Branching on symmetry in a 2-RDM bound: 6 electrons in 6 orbitals of carbonyl ylide with its C3–H7 bond stretched to 2.40 Å

Carbonyl ylide (C₂H₄O, SMILES C=[O+][CH2-], with its heavy atoms numbered from the left), with its C3–H7 bond stretched from 1.07 to 2.40 Å. Bond lengths in Å: C1–O, O–C3 1.29; C3–H6 1.08. We keep 6 electrons in 6 localized RHF/6-31G orbitals, and freeze the other 18. Filled in the mean field: 1 = σ(C3–H6), 2 = σ(C3–H7), 3 = p(C1) − p(C3). Empty: 4 = π*(C1–O–C3), 5 = σ*(C3–H7), 6 = σ*(C3–H6).

H = Σ h_pq E_pq + ½ Σ (pq|rs)(E_pq E_rs − δ_qr E_ps), where E_pq = a_p†a_q + b_p†b_q, and a and b annihilate up and down electrons. Our bounds are for this finite model, defined by these rounded integrals, with h_pq = h_qp, (pq|rs) = (qp|rs) = (rs|pq) and all others zero. Repulsion integrals under 10 were replaced by their mean field. All energies are in millihartree.
h11 = −2761, h22 = −1901, h33 = −1815, h44 = −1680, h55 = −1857, h66 = −1767, h12 = −11, h15 = −13, h16 = −229, h25 = −421, h26 = −39, h34 = 405, h56 = −20
(11|11) = 684, (11|22) = 321, (11|33) = 351, (11|44) = 346, (11|55) = 349, (11|66) = 634, (22|22) = 424, (22|33) = 254, (22|44) = 253, (22|55) = 441, (22|66) = 307, (33|33) = 386, (33|44) = 388, (33|55) = 280, (33|66) = 331, (44|44) = 446, (44|55) = 288, (44|66) = 331, (55|55) = 486, (55|66) = 334, (66|66) = 643
(12|12) = 27, (13|13) = 32, (14|14) = 26, (15|15) = 24, (16|16) = 147, (23|23) = 12, (25|25) = 176, (26|26) = 22, (34|34) = 140, (35|35) = 13, (36|36) = 15, (45|45) = 11, (46|46) = 13, (56|56) = 20
(11|12) = −35, (11|15) = −26, (11|16) = 32, (11|25) = 134, (11|26) = 44, (11|34) = −136, (11|56) = −17, (22|12) = 29, (22|15) = 24, (22|16) = 47, (22|26) = −20, (22|34) = −86, (33|16) = 61, (33|25) = 95, (33|56) = −22, (44|16) = 62, (44|25) = 96, (44|56) = −27, (55|12) = 30, (55|15) = 24, (55|16) = 71, (55|25) = 12, (55|26) = −25, (55|34) = −100, (66|12) = −41, (66|15) = −26, (66|16) = −15, (66|25) = 124, (66|26) = 47, (66|34) = −120, (66|56) = −18
(12|15) = 24, (12|16) = 28, (12|34) = −10, (13|14) = −29, (13|23) = 11, (13|35) = 10, (13|36) = 19, (13|46) = −18, (14|23) = −10, (14|36) = −17, (14|46) = 17, (15|16) = 11, (15|25) = 11, (15|56) = 10, (16|25) = 40, (16|26) = −29, (16|34) = −45, (16|56) = −20, (23|24) = −10, (23|35) = 12, (23|45) = −10, (24|35) = −10, (25|26) = 12, (25|34) = −50, (25|56) = −28, (26|56) = 11, (35|45) = −11, (36|46) = −14

We want a narrow window on the energy E of the lowest singlet. Does symmetry help more than further positivity conditions? The variational 2-RDM (two-electron reduced density matrix) lower bound, or bootstrap, is a semidefinite program. Its unknowns are the one- and two-body moments (expectation values), and it minimizes ⟨H⟩ under conditions that the true state meets. The moments that it finds, the minimizer, need not be those of any state. They can be taken real, and averaged over spin rotations and the changes of orbitals' signs that leave H unchanged. We start with the sum rules ⟨N⟩ = 6, ⟨E_pq N⟩ = 6⟨E_pq⟩ and ⟨S²⟩ = 0, and with ⟨O†O⟩ ≥ 0 for every O that removes two electrons (the P condition), adds two (Q) or moves one (G). Our plan from the start is to branch on a symmetry. In the first step we compare that with some cheap conditions, and then we set a target for the gap. At each later step we try further conditions, going on to larger ones, up to a limit, if none gains much. We shortlist them by their results, and from that list keep the cheapest that meets the target, or else the cheapest that gains at least two thirds as much as the best.

For orbital 1, say, α1 = a1†a1, β1 = b1†b1, α1′ = 1 − α1, n1 = E11, m1 = 2 − n1, S1 is its spin, and z1, s1 and d1 project on zero, single and double occupation. A configuration lists the number of electrons in each orbital. The upper bound comes from a trial state, here the lowest singlet eigenvector, at −8049.288. Its main configurations, with their weights rounded down, are 222000 71.7%, 202020 12.4%, 220200 8.7%, 211110 3.3%, 200220 1.6%, 202011 0.54%. Numbers are computed in floating point unless they are called proved. Proved bounds are rounded outwards. Unproved energies and gains can be off by 1 in their last digit, as we round them so that they add up. Working uses the printed numbers, an expectation value given without working uses the unrounded moments, and a 0 may be a small number rounded.

Step 1. P, Q and G give −8059.850, which leaves a gap of 10.562. We show a few of the moments, rounded, in units of 10⁻⁴. We mostly pick ones that differ a lot from the trial state's, or that a test below depends on.
moment | meaning | trial state | minimizer
m3 | holes in orbital 3 | 2509 | 3134
n4 | electrons in π*(C1–O–C3) | 2510 | 2550
m3n4 | holes in orbital 3 times electrons in π*(C1–O–C3) | 4633 | 5011
m3n5 | holes in orbital 3 times electrons in σ*(C3–H7) | 1049 | 2030
S3·S5 | spin correlation of orbital 3 and σ*(C3–H7) | −111 | −342
E43 | an electron from orbital 3 to π*(C1–O–C3) | 173 | 419
E52E43 | electrons from σ(C3–H7) to σ*(C3–H7) and from orbital 3 to π*(C1–O–C3) | 684 | 1270
Against the trial state, the minimizer changes the terms of H that move no electrons by +15.20. Among the others, it saves most on moving two electrons from σ(C3–H7) and orbital 3 to π*(C1–O–C3) and σ*(C3–H7) (−5.65), then an electron from orbital 3 to π*(C1–O–C3) (−5.64), then an electron from σ(C3–H7) to σ*(C3–H7) (−3.76).
With K = n4 + n5 + n6 electrons excited, ⟨K(K − 1)⟩/⟨K⟩ would be 1 for double excitations alone. It is 1.27 in the trial state and 1.50 in the minimizer, whose excitations come in larger bunches.

To find the numbered tests, we scan thousands of simple inequalities at the minimizer, and pick a few that it breaks, favouring short ones with a large estimated gain. For contrast, we sometimes add one that it meets.

(1) X = m3 − n4, or 2 less the electrons in orbital 3 and π*(C1–O–C3), takes integer values, so X² ≥ X.
⟨X⟩ = ⟨m3 − n4⟩ = 3134 − 2550 = 584
⟨X²⟩ = ⟨m3 + n4 + 2 z3 + 2 d4 − 2 m3n4⟩ = 3134 + 2550 + 2(1181) + 2(1127) − 2(5011) = 278
⟨½X(X − 1)⟩ = ½(278) − ½(584) = −153, which is impossible. The trial state gives 4.6.

Erdahl's T1 condition is ⟨O†O + OO†⟩ ≥ 0 for any sum O of products of three annihilators. The three-body terms cancel. T2 is like T1, but for products of a creator followed by two annihilators. T2′ extends T2 by letting each of its two squares add its own single annihilators, on any of the same orbitals, to O. Three sets in braces give the orbitals for each of O's three factors. We can ask that a few orbitals have a positive reduced density matrix, with only the electron numbers and spins that the other orbitals can complete. Its higher moments are new unknowns, shared with any other condition on those orbitals.
A condition's cost is its number of Lagrange multipliers: one for an equation or inequality, and r(r + 1)/2 for each spin block with r rows, which makes 2034 for P, Q and G. Its least eigenvalue is that of its matrix at the current minimizer, in the moments' units, with a row for each distinct product of operators. Its gain is the rise in the bound when we add it and solve again. A density matrix has a row for each allowed state. Higher moments are chosen to make the least eigenvalue as large as possible, even where kept conditions share them.
To search for good orbitals for a type of condition, we estimate the gains of many choices, solve with up to three of the most promising, and list the best. Other candidates may just take the orbitals of a numbered test. In all we solve with 12 conditions, and list 5.
condition | cost | least eigenvalue | gain
density matrix of {1,2} | 15 | −11 | 0.172
(1) for every choice of orbitals | 15 | – | 0.618
T2 on {3,4}†{2,5}{2,5} | 39 | −143 | 0.777
T2′ on {1,2}†{2}{1,2} | 58 | −31 | 0.139
T1 on {2,3,4}{3,4,5}{3,4,5} | 163 | −250 | 2.871

Now consider symmetry. Every term of H changes the number of electrons in {3,4} by an even amount, so an eigenstate can be taken to have a definite parity there, which is that of the number of singly occupied orbitals.
{3,4} is even in the trial state, which requires −s3 + s4 = 0. The minimizer has ⟨−s3 + s4⟩ = −773 + 296 = −477, which shows that it mixes in the other parity.

We can add the density matrix of such a set with both parities, or branch: solve once with only its even states and once with only its odd ones, and take the lower of the two bounds.
orbitals | both parities | even | odd | gain
{3,4} | −8058.993 | −8058.250 | −7997.578 | 1.600
As planned, we branch on {3,4}, which gains less than the best of the conditions above, even though we put a low cap on their cost. The density matrix with both parities already gives 0.857 of that gain. Adding all of T1 instead would gain 8.004 at a cost of 2695. The odd branch is already above the trial state, so only the even one needs more work, and its gap is 8.962. We set a target of 1. From now on, a density matrix keeps only the states that can occur in that branch.

Step 2.
moment | meaning | trial state | minimizer
z1 | σ(C3–H6) empty | 68 | 101
m3n4 | holes in orbital 3 times electrons in π*(C1–O–C3) | 4633 | 4994
S2·S3 | spin correlation of σ(C3–H7) and orbital 3 | −223 | −120
S4·S5 | spin correlation of π*(C1–O–C3) and σ*(C3–H7) | −220 | −118
E52² | a pair from σ(C3–H7) to σ*(C3–H7) | −6817 | −7065
⟨K(K − 1)⟩/⟨K⟩ is 1.49, against 1.27 in the trial state.

The negative eigenvalues of the whole T1 matrix, over spin orbitals, add up to −3364 in those units, with most weight on products of the orbitals 234 (13%), 245 (12%), 345 (12%) and 235 (11%). Those of T2 add up to −18045, led by 5†34 (5%), 3†25 (4%), 2†34 (4%) and 4†25 (4%).

(2) This tests the amplitude for moving two electrons from σ(C3–H7) and π*(C1–O–C3) to orbital 3 and σ*(C3–H7) with the T2 operators u = a5†a3a4, v = b2†a3b3 and w = b5†a3b4, writing (u,v) for ⟨u†v + vu†⟩.
(u,u) = ⟨α3α4α5′ + α3′α4′α5⟩ = ⟨α4 − α3′α4 + α3′α5 − α4α5⟩ = 1303 − 1236 + 355 − 306 = 116
(v,v) = ⟨β2′α3β3 + β2α3′β3′⟩ = ⟨β2′ − β2′α3′ − β2′β3′ + α3′β3′⟩ = 1693 − 383 − 303 + 1196 = 2203
(w,w) = ⟨α3β4β5′ + α3′β4′β5⟩ = ⟨β4 − α3′β4 + α3′β5 − β4β5⟩ = 1303 − 1261 + 323 − 306 = 59
(u,v) = ⟨a5†b3†b2a4⟩ = 714
(u,w) = ⟨a4†b5†b4a5⟩ = 79
(v,w) = ⟨b3†b5†b4b2⟩ = 523
For O = 2u − v + w, (O,O) = 4(116) + 2203 + 59 − 4(714) + 4(79) − 2(523) = −860, which is impossible. The trial state gives 140.

(3) W = 2 S1·S3 + S1·S5 vanishes unless σ(C3–H6) has an unpaired electron. If only orbital 3 has one too, W ≥ −3/2, and if only 5 has, W ≥ −¾. If both have, W is ¾ in the quartet and −¾ ± ½√3 in the doublets. So, rounding down, W ≥ −(13/8) s1.
⟨(13/8) s1 + 2 S1·S3 + S1·S5⟩ = (13/8)(27) + 2(−29) + (−12) ≈ −26.1, which is impossible. The trial state gives 40.

Braces limit O to some orbitals. Doublet or quartet limits O to that spin.
We solve with 16 conditions, and list 10.
condition | cost | least eigenvalue | gain
(2) alone | 1 | – | 0.894
T2 on {2,5}†{3}{3,4} | 24 | −170 | 1.386
quartet T2 on {1,3,5} | 45 | −27 | 0.229
density matrices of {2,3,4} and {3,4,5} | 74 | −21 | 0.682
quartet T2 on {2,4,5,6}†{2,4}{3,4} | 78 | −104 | 0.882
density matrix of {1,3,5} | 105 | −2.3 | 0.239
(3) for every choice of orbitals | 120 | – | 0.073
T1 on {2,3,4}{3,4,5}{3,4,5} | 163 | −186 | 1.927
T1 on {2,3,4,5} | 220 | −186 | 1.975
doublet T1 on {3,4}{3,4,5}{1,2,3,4} | 253 | −186 | 2.144
We keep T1 on {2,3,4}{3,4,5}{3,4,5}, and the gap falls to 7.035.

Step 3.
moment | meaning | trial state | minimizer
z1 | σ(C3–H6) empty | 68 | 107
m1n4 | holes in σ(C3–H6) times electrons in π*(C1–O–C3) | 77 | 250
n4n6 | electrons in π*(C1–O–C3) times electrons in σ*(C3–H6) | 92 | 270
S1·S3 | spin correlation of σ(C3–H6) and orbital 3 | −20 | −32
E52E43 | electrons from σ(C3–H7) to σ*(C3–H7) and from orbital 3 to π*(C1–O–C3) | 684 | 983

The negative eigenvalues of T1 add up to −2147, led by 245 (11%), 136 (11%), 126 (9%) and 345 (8%). Those of T2 add up to −9812, led by 3†25 (3%), 4†16 (3%), 4†34 (3%) and 1†14 (3%).

(4) The spin of orbital 3 can couple to σ(C3–H6) only while that holds one electron, and S1·S3 is −¾ in a singlet and ¼ in a triplet. So S1·S3 ≥ −¾ s1.
⟨¾ s1 + S1·S3⟩ = ¾(22) + (−32) = −15.5, which is impossible. The trial state gives 17.9.

We solve with 31 conditions, and list 12.
condition | cost | least eigenvalue | gain
density matrix of {1,3} | 15 | −2.6 | 0.072
quartet T2 on {1}†{1,3}{2,3,5,6} | 28 | −32 | 0.385
T1 on {1,2,5,6} | 220 | −46 | 1.086
doublet T1 on {3,4}{1,3,4}{4,5,6} | 231 | −30 | 0.450
doublet T1 on {3,4}{3,4,5}{1,2,3,4} | 253 | −51 | 0.289
T2′ on {1}†{3,4}{1,2,5} | 274 | −33 | 0.368
T2 on {1,6}†{3,4}{1,2,5,6} | 664 | −55 | 1.220
doublet T1 on {1,3}{2,5,6}{2,3,4,5} | 703 | −46 | 1.373
T1 on {3,6}{3,4,5}{1,2,3,4} | 735 | −54 | 1.262
T1 on {1,2,3,5,6} | 875 | −48 | 2.089
T1 on {1,4,6}{1,2,3,4,6}{1,2,4,5,6} | 1786 | −69 | 3.372
quartet T2 on {1,2,3,4,5,6}†{1,3,5,6}{2,3,5,6} | 1830 | −58 | 2.805
The last addition has cut the gain of doublet T1 on {3,4}{3,4,5}{1,2,3,4} from 2.144 to 0.289. We keep T1 on {1,4,6}{1,2,3,4,6}{1,2,4,5,6}, and the gap falls to 3.663.

Step 4.
moment | meaning | trial state | minimizer
m1m3 | holes in σ(C3–H6) times holes in orbital 3 | 74 | 184
m1n4 | holes in σ(C3–H6) times electrons in π*(C1–O–C3) | 77 | 191
m3n6 | holes in orbital 3 times electrons in σ*(C3–H6) | 94 | 199
E52E43 | electrons from σ(C3–H7) to σ*(C3–H7) and from orbital 3 to π*(C1–O–C3) | 684 | 915
E61E43 | electrons from σ(C3–H6) to σ*(C3–H6) and from orbital 3 to π*(C1–O–C3) | 523 | 698
Against the trial state, the minimizer changes the terms of H that move no electrons by +4.11. Among the others, it saves most on moving two electrons from σ(C3–H7) and orbital 3 to π*(C1–O–C3) and σ*(C3–H7) (−2.55), then two electrons from σ(C3–H6) and orbital 3 to π*(C1–O–C3) and σ*(C3–H6) (−1.86), then an electron from σ*(C3–H7) to σ*(C3–H6) (−0.96).

The negative eigenvalues of T1 add up to −364, led by 234 (8%), 235 (7%), 255 (7%) and 245 (6%). Those of T2 add up to −2786, led by 2†25 (5%), 5†25 (5%), 4†34 (4%) and 3†14 (3%).

(5) The spin of σ(C3–H6) can't pair fully with orbital 3 and σ*(C3–H6) at once. They have spin j ≤ 1, and its product with a spin ½ is at least −(j + 1)/2. So S1·(S3 + S6) ≥ −s1.
⟨s1 + S1·S3 + S1·S6⟩ = 44 + (−26) + (−11) = 7, so it holds. The trial state gives 23.1.

We solve with 17 conditions, and list 10.
condition | cost | least eigenvalue | gain
density matrix of {1,3,6} | 105 | 0.11 | 0.000
density matrices of {1,2,3}, {1,2,5}, {2,5,6} and {3,4,5} | 352 | −1.3 | 0.159
T1 on {1,2,3,5,6} | 875 | −27 | 0.531
doublet T1 on {1,2,5}{1,2,3,5,6}{2,3,4,5,6} | 1770 | −28 | 0.727
T2′ on {1,2,3,4}†{4,5}{2,5,6} | 1806 | −41 | 0.426
quartet T2 on {1,2,3,4,5,6}†{1,3,4,5}{2,3,4,5} | 1830 | −23 | 0.666
doublet T1 | 2485 | −31 | 1.174
all of T1 | 2695 | −31 | 1.174
T2′ on {1,2,5,6} | 2928 | −30 | 0.500
quartet T2 | 4095 | −36 | 1.363
We keep doublet T1, and the gap falls to 2.489.

Step 5.
moment | meaning | trial state | minimizer
m1n5 | holes in σ(C3–H6) times electrons in σ*(C3–H7) | 83 | 131
S2·S3 | spin correlation of σ(C3–H7) and orbital 3 | −223 | −243
S4·S5 | spin correlation of π*(C1–O–C3) and σ*(C3–H7) | −220 | −239
E52E43 | electrons from σ(C3–H7) to σ*(C3–H7) and from orbital 3 to π*(C1–O–C3) | 684 | 845
E61E43 | electrons from σ(C3–H6) to σ*(C3–H6) and from orbital 3 to π*(C1–O–C3) | 523 | 621

The whole T1 matrix has hardly any negative part. The negative eigenvalues of T2 add up to −1157, led by 5†25 (7%), 4†34 (6%), 2†25 (5%) and 6†16 (4%).

We solve with 12 conditions, and list 8.
condition | cost | least eigenvalue | gain
density matrix of {1,2,5,6} | 440 | −0.97 | 0.398
density matrices of {1,2,5,6} and {2,3,4,5} | 698 | −3.0 | 0.722
T1 on {1,2,3,4,5} | 875 | 0.83 | 0.000
quartet T2 on {1,2,3,4,5}†{1,3,5,6}{2,3,5,6} | 1275 | −5.0 | 0.197
all of T1 | 2695 | 0 | 0.000
quartet T2 | 4095 | −20 | 0.603
T2 on {1,2,3,4,5}†{2,3,4,5}{1,2,3,4,5} | 8535 | −52 | 0.291
all of T2 | 27531 | −72 | 1.878
We keep all of T2, and the gap falls to 0.611.

That meets the target. Without branching, the same additions and the density matrix of {3,4} with both parities would leave 0.657. For comparison, the even branch would leave 2.489 with all of T1 at a cost of 2695, or 0.639 with all of T2′ at a cost of 30201.

For the conditions that we kept, the Lagrange multipliers write H as a constant plus terms with nonnegative expectation values (a sum-of-squares certificate, too long to print). Rounding them and the trial state, checking in exact arithmetic and rounding the result outwards proves that the odd branch is at least −7997.578, and that −8049.899 ≤ E ≤ −8049.287.
Evaluating the certificate in the trial state shows where the remaining gap is, rounded so as to add up: 0.017 in P, 0.045 in Q, 0.178 in G, 0.011 in the density matrix of {3,4}, 0.018 in doublet T1 and 0.342 in all of T2. The other conditions have under 0.001 each.